Free energy of the Ising antiferromagnet in a field on the triangular lattice

The infinite triangular lattice has a site at each integer (x,y). Bonds join sites that differ by (1,0), (0,1) or (1,−1). Each site has a spin + or −, and δᵢⱼ is 1 for equal spins and 0 otherwise, while uᵢ is 1 for + and 0 for −. The Boltzmann weight has a factor (3/4)^δᵢⱼ for each bond and (4/3)^uᵢ for each site. Up to a shift of the energy's zero, that is H = −ΣJσᵢσⱼ − hΣσᵢ with βJ = −0.144 and βh = 0.144. Z sums these weights on a box of N sites with free boundaries. Bound p = lim (ln Z)/N, which is −βf per site.

Bounds are rounded outwards (lower ones down, upper ones up). Gaps and percentages come from the printed numbers.

Give the states +, − independent probabilities (6/11, 5/11) on every site. By Gibbs–Bogoliubov, p is at least any state's entropy plus its mean log weight, here 0.6890 + (183/121) ln(3/4) + (6/11) ln(4/3), so p ≥ 0.4108.

Order the sites by y, then x, and write the weight as a product of one factor W per site, which depends on that site and on a few earlier ones, its shield. Summing over the last site turns its W into a number R(shield), and so on backwards, so each site multiplies Z by between min R and max R. Moving a positive factor from some sites in one W to their translates in another leaves p unchanged, and can make R more even. Site 0 is the origin, and its shield is the first k of 1, 2, … = (−1,0), (1,−1), (0,−1), (2,−1), (3,−1), (−2,0), (4,−1), (−3,0), (5,−1), (−4,0), (6,−1), (−5,0).

With nothing moved, only the sites that interact with site 0 matter.
W = (3/4)^(−u₀ + δ₀₁ + δ₀₂ + δ₀₃), so R(++−) = R(+−+) = R(−++) = 2×3/4 = 3/2, R(−−−) = 4/3 + 27/64 = 337/192, and otherwise R = 25/16.
Hence 3/2 ≤ e^p ≤ 337/192, and 0.405 ≤ p ≤ 0.563.

At k = 3, move factors from 1,3 to 0,2; 2,3 to 0,1; 1 to 0; 2 to 0 and 3 to 0.
W = (3/4)^(−u₀ + δ₀₁ + δ₀₂ + δ₀₃) · (28/27)^(δ₀₁ + δ₀₂ − δ₁₃ − δ₂₃) · (37/38)^(2u₀ − u₁ − u₂) · (33/34)^(u₀ − u₃), so R(+++) = 0.5625 + 1.0105 = 1.573, R(++−) = 0.783 + 0.791 = 1.574, R(+−+) = R(−++) = 0.730 + 0.794 = 1.524, R(+−−) = R(−+−) = 0.945 + 0.578 = 1.523, R(−−+) = 0.948 + 0.623 = 1.571, R(−−−) = 1.141 + 0.422 = 1.563.
Hence, rounding outwards, 1.522 ≤ e^p ≤ 1.574, and 0.420 ≤ p ≤ 0.454.

Next, arbitrary moved factors are optimized for each side separately, the lower one by a local search. The upper bound is then the Markov entropy decomposition, which replaces the entropy per site by that of a site given its shield. Gaps are relative to Δ = p − 0.4055, the gain over uniformly random states, which is 0.0313 at the midpoint of the best bounds.
k | shield states | p ≥ | p ≤ | gap/Δ | time
3 | 8 | 0.423 | 0.452 | 93% | 0.1 s
4 | 16 | 0.4348 | 0.4388 | 13% | 0.1 s
5 | 32 | 0.4348 | 0.4385 | 12% | 0.1 s
6 | 64 | 0.43658 | 0.43700 | 1.3% | 0.1 s
8 | 256 | 0.436772 | 0.436811 | 0.12% | 0.2 s
10 | 1,024 | 0.4367905 | 0.4367931 | 0.0083% | 0.8 s
12 | 4,096 | 0.43679170 | 0.43679190 | 0.00064% | 20 s

Adding (−2,0) at k = 6 divides the gap by 8.8, while adding (3,−1) at k = 5 removes 7.5% of it. The Bethe approximation, 0.4416, lies 15% of Δ above the best upper bound. At k = 8, the upper bound is 0.563 with nothing moved, 0.5002 with one-site factors, 0.437101 with pairs, 0.436858 with triples and 0.436811 with four-site factors, as with all factors.

The local distribution that attains the k = 12 upper bound has, uncertified, ⟨δᵢⱼ⟩ = 0.448 and ⟨uᵢ⟩ = 0.537, against 0.504 and 0.545 in the product state. With the weight (4/3)^(uᵢ) changed to w^(uᵢ), the bounds on p are these.
w | product state ≥ | k = 8 ≥ | k = 8 ≤
11/10 | 0.309 | 0.335899 | 0.335939
6/5 | 0.354 | 0.380942 | 0.380981
5/4 | 0.376 | 0.402406 | 0.402445
4/3 | 0.410 | 0.436772 | 0.436811
3/2 | 0.475 | 0.500854 | 0.500892
5/3 | 0.534 | 0.559668 | 0.559705
5/2 | 0.775 | 0.799056 | 0.799088